Spectral gap of a quantum graph with 14 vertices and 20 wires

The wires are AB, AN, BD, CF, CL, DE, FG, GK, HK, IJ, IM, JM, KL, LM of length 1; AC, BE, BM, DG, FH, HI of length 3. The Hamiltonian is −d²/dx², with ψ continuous and outgoing slopes that add up to zero at each vertex, so λ₁ = 0. Bound the gap λ₂. Which wire's length matters most?

Bounds are rounded outwards (lower ones down, upper ones up). Percentages and ratios come from the printed bounds.

Cutting AN disconnects the graph, so rearrangement compares it only with an interval of the same length 32 (Nicaise): λ₂ ≥ π²/1024 ≥ 0.00963.

From above, take ψ linear on each wire, with A = 8, B = 9, C = −3, D = 10, E = 12, F = −5, G = −3, H = −8, I = −7, J = −7, K = −6, L = −5, M = −5, N = 9.

wire | ℓ | ∫ψ′² | ∫ψ | ∫ψ²
AB | 1 | 1 | 17/2 | 217/3
AC | 3 | 121/3 | 15/2 | 49
AN | 1 | 1 | 17/2 | 217/3
BD | 1 | 1 | 19/2 | 271/3
BE | 3 | 3 | 63/2 | 333
BM | 3 | 196/3 | 6 | 61
CF | 1 | 4 | −4 | 49/3
CL | 1 | 4 | −4 | 49/3
DE | 1 | 4 | 11 | 364/3
DG | 3 | 169/3 | 21/2 | 79
FG | 1 | 4 | −4 | 49/3
FH | 3 | 3 | −39/2 | 129
GK | 1 | 9 | −9/2 | 21
HI | 3 | 1/3 | −45/2 | 169
HK | 1 | 4 | −7 | 148/3
IJ | 1 | 0 | −7 | 49
IM | 1 | 4 | −6 | 109/3
JM | 1 | 4 | −6 | 109/3
KL | 1 | 1 | −11/2 | 91/3
LM | 1 | 0 | −5 | 25
all | 32 | 628/3 | −2 | 4418/3

With its mean removed, λ₂ ≤ (628/3)/(4418/3 − (−2)²/32) = 5024/35341 ≤ 0.1422.

On all such functions, ∫ψ′² − 0.138∫ψ² has the diagonal (2.103, 2.299, 2.103, 2.103, 1.149, 2.103, 2.103, 1.345, 2.103, 1.908, 2.862, 2.862, 3.057, 0.954) and the off-diagonals −1.023 for ℓ = 1 and −0.4023 for ℓ = 3. Of its pivots 2.10, 1.80, 2.01, 1.52, 0.021, 1.36, −6.47, 1.29, 1.98, 1.38, 2.30, 2.29, 1.49, 0.048, one is negative, so these functions' gap exceeds 0.138. The rest of a general ψ vanishes at the vertices, adds its energy without a cross term, and costs at least π²/9. By Cauchy–Schwarz, 1/λ₂ ≤ 1/0.138 + 9/π², so λ₂ ≥ 0.1225. Dividing the wires into equal elements, the same two arguments give:

length | nodes | lower | upper | width/upper | time
1 | 26 | 0.1324 | 0.1343 | 1.4% | 2 ms
1/2 | 58 | 0.13270 | 0.13316 | 0.35% | 3 ms
1/4 | 122 | 0.13276 | 0.13288 | 0.090% | 9 ms
1/8 | 250 | 0.132780 | 0.132809 | 0.022% | 40 ms

On a wire of length ℓ, a solution of energy k² is fixed by its end values, which allows an exact count. The number of levels below k² is Σ⌊kℓ/π⌋ plus the number of negative Gaussian pivots of the vertex matrix with diagonal Σ cot kℓ and off-diagonals −1/sin kℓ.

Here every kℓ is below π, so only the pivots count.

k | pivots, A to N | count
0.36439 | 5.76, 4.91, 5.48, 4.14, −0.0072, 9.80, 74.0, 3.43, 5.39, 3.78, 5.42, 5.63, 3.76, 0.00031 | 1
0.3644 | 5.76, 4.91, 5.48, 4.14, −0.0073, 9.71, 73.5, 3.43, 5.39, 3.78, 5.42, 5.63, 3.76, −0.00012 | 2

The count alone gives 0.1327800 ≤ λ₂ ≤ 0.1327874, and its lower bound is 14 times the first one.

Shortening a wire cannot lower λ₂. Here each in turn loses a length of 1/2.

wire | trial ψ at its vertices | new λ₂ ≥ | new λ₂ ≤ | change of midpoint
BM | 9, −5 | 0.14149 | 0.14150 | +6.6%
DG | 10, −3 | 0.14015 | 0.14016 | +5.6%
AC | 8, −3 | 0.13812 | 0.13813 | +4.0%
BE | 9, 12 | 0.13927 | 0.13928 | +4.9%
FH | −5, −8 | 0.13540 | 0.13541 | +2.0%
GK | −3, −6 | 0.13606 | 0.13607 | +2.5%
CF | −3, −5 | 0.13416 | 0.13417 | +1.0%
CL | −3, −5 | 0.13467 | 0.13468 | +1.4%
DE | 10, 12 | 0.13927 | 0.13928 | +4.9%
FG | −5, −3 | 0.13411 | 0.13412 | +1.0%
HK | −8, −6 | 0.13655 | 0.13656 | +2.8%
IM | −7, −5 | 0.13601 | 0.13602 | +2.4%
JM | −7, −5 | 0.13485 | 0.13486 | +1.6%
AB | 8, 9 | 0.13639 | 0.13640 | +2.7%
AN | 8, 9 | 0.13557 | 0.13559 | +2.1%
BD | 9, 10 | 0.13662 | 0.13663 | +2.9%
HI | −8, −7 | 0.13596 | 0.13597 | +2.4%
KL | −6, −5 | 0.13419 | 0.13420 | +1.1%
IJ | −7, −7 | 0.13485 | 0.13486 | +1.6%
LM | −5, −5 | 0.13380 | 0.13381 | +0.77%

Among these, the largest rise is 6.6%, for BM.